Proving Temple's hypothesis for ¹Σ⁺, ³Σ⁺ and ³Π in two electrons on three charges 5/4 (line with spacings R and 3R/2, R = 2.5 bohr)

Two electrons move in the continuum around fixed point charges: X(1), X(2) and X(3) lie on a line in that order, with spacings R and 3R/2, where R = 2.5. In atomic units Ĥ = h₁ + h₂ + 1/r₁₂, with h = −∇²/2 − (5/4)/r_X(1) − (5/4)/r_X(2) − (5/4)/r_X(3). Energies omit the Coulomb energy among the centres, (25/16)/2.5 + (25/16)/3.75 + (25/16)/6.25 ≈ 1.292. The point group is C∞v, of whose rotations about the z axis only multiples of 45° are used to sort the states. In each of the sectors ¹Σ⁺ (totally symmetric), ³Σ⁺ and ³Π (transforming like x), the levels are E₀ ≤ E₁ ≤ …, with each multiplet counted once. How much repulsion must a bound on E₁ keep for Temple's inequality to bound E₀?

Bounds are rounded outwards (lower ones and ρ down, upper ones up). Gaps and widths come from the printed numbers, and the gaps are rounded up.

For a normalized ψ of K symmetrized correlated Gaussians, λ = ⟨Ĥ⟩ is an upper bound and r = (Ĥ − λ)ψ is the residual. If λ < ρ ≤ E₁, then (Ĥ − E₀)(Ĥ − ρ) ≥ 0, which gives Temple's E₀ ≥ λ − ‖r‖²/(ρ − λ). Even with half its kinetic energy, h is certified to stay above −2.8. So with T the electrons' kinetic energy and any s > 0, Ĥ + c ≥ (T + s)/2 for c = 5.6 + s/2. Dividing the product by Ĥ + c discounts the residual's short wavelengths, and gives the weighted bound E₀ ≥ λ − μ(ρ + c)/(ρ − λ) for a certified μ ≥ 2⟨r|(T + s)⁻¹|r⟩. Both norms are rounded up far enough to cover the rounding of λ.

The states of h below −0.442 are counted by the eigenvalues above 1 of its Birman–Schwinger kernel. Expanding that in 1155 Sturmians, with a bound on the rest, shows that eigenvalue number 18 is at most 0.973, so there are only 17: 7×σ + 4×π + δ. Gaussian orbitals |i⟩ approximate those, and 5×σ + 3×π + δ more, marked °, allow for correlation. Bounds on their residuals prove h ≥ Σ eᵢ|i⟩⟨i| − 0.442(1 − P), where P projects on all 30. These are the main ones used below, with their radius about the centre of charge, their mean inverse distance from each kind of centre (which shows where they sit) and their e:

orbital | √⟨r²⟩ | ⟨1/r_X(1)⟩ | ⟨1/r_X(2)⟩ | ⟨1/r_X(3)⟩ | e
1σ | 1.94 | 0.66 | 1.04 | 0.24 | −1.6713
2σ | 2.90 | 0.84 | 0.56 | 0.44 | −1.3793
3σ | 3.30 | 0.38 | 0.44 | 1.00 | −1.2982
1π | 2.99 | 0.35 | 0.44 | 0.23 | −0.8539
4σ | 3.4 | 0.27 | 0.45 | 0.39 | −0.7510
2π | 4.0 | 0.27 | 0.29 | 0.32 | −0.6671
6σ | 5.3 | 0.36 | 0.26 | 0.20 | −0.5827
3π | 5.0 | 0.26 | 0.29 | 0.24 | −0.5129
4π | 5.6 | 0.22 | 0.22 | 0.20 | −0.4583
8σ° | 3.9 | 0.32 | 0.69 | 0.43 | −0.3838

Without repulsion a configuration has its bare energy, the sum of its e. A state with an electron outside P is only known to lie above −1.6713 − 0.442 = −2.1133, a ceiling on every bound from these orbitals. Bazley's projection restores part of the repulsion: by Cauchy–Schwarz, 1/r₁₂ is at least the operator that is (Q r₁₂ Q)⁻¹ on a set Q of configurations and 0 elsewhere, so that replacement lowers every level. A bound is set either by an eigenvalue of the matrix inside Q or by something left outside. Q starts from the lowest two configurations. Each later step adds the lowest one outside if that holds the bound down, and otherwise the one that gains most at that step. The first few give a certificate: with their bare energies D on a diagonal and a rounded matrix M ≥ Q r₁₂ Q, completing squares in D + M⁻¹ − x leaves as many negative ones as there are eigenvalues below x. That is done with the exact M⁻¹ and shown rounded, without terms under 0.0005, and rounding M and x can leave it a little below the table's row for the same configurations. The conclusions use each table's last row, and not these short certificates. Each table also shows how far below λ the two bounds on E₀ fall with that ρ, rounded up.

¹Σ⁺ has 12·13/2 (σ⊗σ) + 7·8/2 (π⊗π) + 2·3/2 (δ⊗δ) = 109 configurations. With K = 256 (27 s), λ = −2.817156, ‖r‖² = 0.0346, s = 1, c = 6.1 and μ = 7.75×10⁻⁶.

added to Q | its bare energy | ρ set by | ρ | ρ − λ | Temple gap | weighted gap
nothing |  | 1σ 2σ | −3.051 | −0.233844 | no bound | no bound
(1σ)² | −1.6713 − 1.6713 = −3.3426 | 1σ 3σ | −2.970 | −0.152844 | no bound | no bound
1σ 2σ | −1.6713 − 1.3793 = −3.0506 | Q's matrix | −2.847 | −0.029844 | no bound | no bound
1σ 3σ | −1.6713 − 1.2982 = −2.9695 | Q's matrix | −2.760 | 0.057156 | 0.606 | 0.000453
1σ 4σ | −1.6713 − 0.7510 = −2.4223 | (2σ)² | −2.759 | 0.058156 | 0.595 | 0.000446
(2σ)² | −1.3793 − 1.3793 = −2.7586 | Q's matrix | −2.755 | 0.062156 | 0.557 | 0.000418
2σ 3σ | −1.3793 − 1.2982 = −2.6775 | Q's matrix | −2.752 | 0.065156 | 0.532 | 0.000399
all 109 |  | Q's matrix | −2.741 | 0.076156 | 0.455 | 0.000342

In this order it takes three configurations to lift ρ above λ. For the first three, with x = −2.761:

rows of M | rows of M⁻¹, to four decimals | diagonal of D + M⁻¹ − x
2.02  −0.07  −0.41 | 0.5100  0.0449  0.0660 | −0.0716
−0.07  2.43  −1.11 | 0.0449  0.4766  0.1396 | 0.1870
−0.41  −1.11  3.92 | 0.0660  0.1396  0.3016 | 0.0931

The quadratic form is about 0.187(v₂ + 0.240v₁ + 0.747v₃)² − 0.0824(v₁ − 0.395v₃)² + 0.0016v₃². Outside Q nothing is below (2σ)² at −2.7586, so E₁ ≥ −2.761, against the table's −2.760.

³Σ⁺ has 12·11/2 (σ⊗σ) + 7·6/2 (π⊗π) + 2·1/2 (δ⊗δ) = 88 configurations. With K = 256 (25 s), λ = −2.775720, ‖r‖² = 0.0261, s = 1, c = 6.1 and μ = 3.77×10⁻⁶.

added to Q | its bare energy | ρ set by | ρ | ρ − λ | Temple gap | weighted gap
nothing |  | 1σ 3σ | −2.970 | −0.194280 | no bound | no bound
1σ 2σ | −1.6713 − 1.3793 = −3.0506 | Q's matrix | −2.755 | 0.020720 | 1.26 | 0.000609
1σ 3σ | −1.6713 − 1.2982 = −2.9695 | 2σ 3σ | −2.678 | 0.097720 | 0.268 | 0.000133
2σ 3σ | −1.3793 − 1.2982 = −2.6775 | Q's matrix | −2.670 | 0.105720 | 0.247 | 0.000123
2σ 4σ | −1.3793 − 0.7510 = −2.1303 | Q's matrix | −2.666 | 0.109720 | 0.238 | 0.000118
2σ 8σ° | −1.3793 − 0.3838 = −1.7631 | Q's matrix | −2.665 | 0.110720 | 0.236 | 0.000117
1σ 6σ | −1.6713 − 0.5827 = −2.2540 | Q's matrix | −2.663 | 0.112720 | 0.232 | 0.000115
all 88 |  | Q's matrix | −2.649 | 0.126720 | 0.206 | 0.000103

In this order it takes one configuration to lift ρ above λ. For the first three, with x = −2.672:

rows of M | rows of M⁻¹, to four decimals | diagonal of D + M⁻¹ − x
3.38  −0.76  0.75 | 0.3155  0.0513  −0.0364 | −0.0631
−0.76  4.12  −0.78 | 0.0513  0.2579  0.0301 | −0.0396
0.75  −0.78  5.40 | −0.0364  0.0301  0.1946 | 0.1891

The quadratic form is about 0.189(v₃ − 0.193v₁ + 0.159v₂)² − 0.0701(v₁ − 0.814v₂)² + 0.0021v₂². Outside Q nothing is below 1σ 4σ at −2.4223, so E₁ ≥ −2.672, against the table's −2.670.

³Π has 12·7 (σ⊗π) + 7·2 (π⊗δ) = 98 configurations. With K = 256 (43 s), λ = −2.201099, ‖r‖² = 0.0210, s = 1, c = 6.1 and μ = 1.86×10⁻⁵. This ψ also reaches ³Φ, which Bazley's bound puts above −2.1133.

added to Q | its bare energy | ρ set by | ρ | ρ − λ | Temple gap | weighted gap
nothing |  | 1σ 2π | −2.339 | −0.137901 | no bound | no bound
1σ 1π | −1.6713 − 0.8539 = −2.5252 | 2σ 1π | −2.234 | −0.032901 | no bound | no bound
1σ 2π | −1.6713 − 0.6671 = −2.3384 | Q's matrix | −2.219 | −0.017901 | no bound | no bound
2σ 1π | −1.3793 − 0.8539 = −2.2332 | 1σ 3π | −2.185 | 0.016099 | 1.31 | 0.004524
1σ 3π | −1.6713 − 0.5129 = −2.1842 | 3σ 1π | −2.153 | 0.048099 | 0.437 | 0.001527
3σ 1π | −1.2982 − 0.8539 = −2.1521 | 1σ 4π | −2.130 | 0.071099 | 0.296 | 0.001039
1σ 4π | −1.6713 − 0.4583 = −2.1296 | ceiling | −2.114 | 0.087099 | 0.242 | 0.000852

In this order it takes three configurations to lift ρ above λ. For the first three, with x = −2.102:

rows of M | rows of M⁻¹, to four decimals | diagonal of D + M⁻¹ − x
3.24  −0.36  0.11 | 0.3117  0.0254  −0.0070 | −0.1115
−0.36  4.34  −0.31 | 0.0254  0.2338  0.0185 | −0.0026
0.11  −0.31  3.77 | −0.0070  0.0185  0.2670 | 0.1358

The quadratic form is about 0.136(v₃ − 0.052v₁ + 0.136v₂)² − 0.112(v₁ − 0.235v₂)² + 0.0011v₂². Outside Q nothing is below 1σ 3π at −2.1842, so E₁ ≥ −2.1842.

Below, E₀ is enclosed by λ and the smallest gap. Separate Ritz calculations bound E₁ from above. The width of E₀'s enclosure is given relative to the ionization energy (the ion's ground energy, from a separate trial function, less this level's upper bound: −1.671 + 2.817 = 1.146 for ¹Σ⁺, −1.671 + 2.775 = 1.104 for ³Σ⁺, −1.671 + 2.201 = 0.530 for ³Π).

sector | leading configurations of E₀ → E₁ (uncertified) | E₀ | width | E₁ | E₁ − E₀
¹Σ⁺ | (1σ)² (62%) → 1σ 3σ (35%) | [−2.817498, −2.817156] | 0.030% | [−2.741, −2.733] | [0.076, 0.085]
³Σ⁺ | 1σ 2σ (55%) → 1σ 3σ (57%) | [−2.775823, −2.775720] | 0.0093% | [−2.649, −2.643] | [0.126, 0.133]
³Π | 1σ 1π (85%) → not identified | [−2.201951, −2.201099] | 0.16% | [−2.114, −2.080] | [0.087, 0.122]

The lowest triplet is ³Σ⁺, as the same methods give ³Π ≥ −2.201951 and at least −2.1133 in every other sector.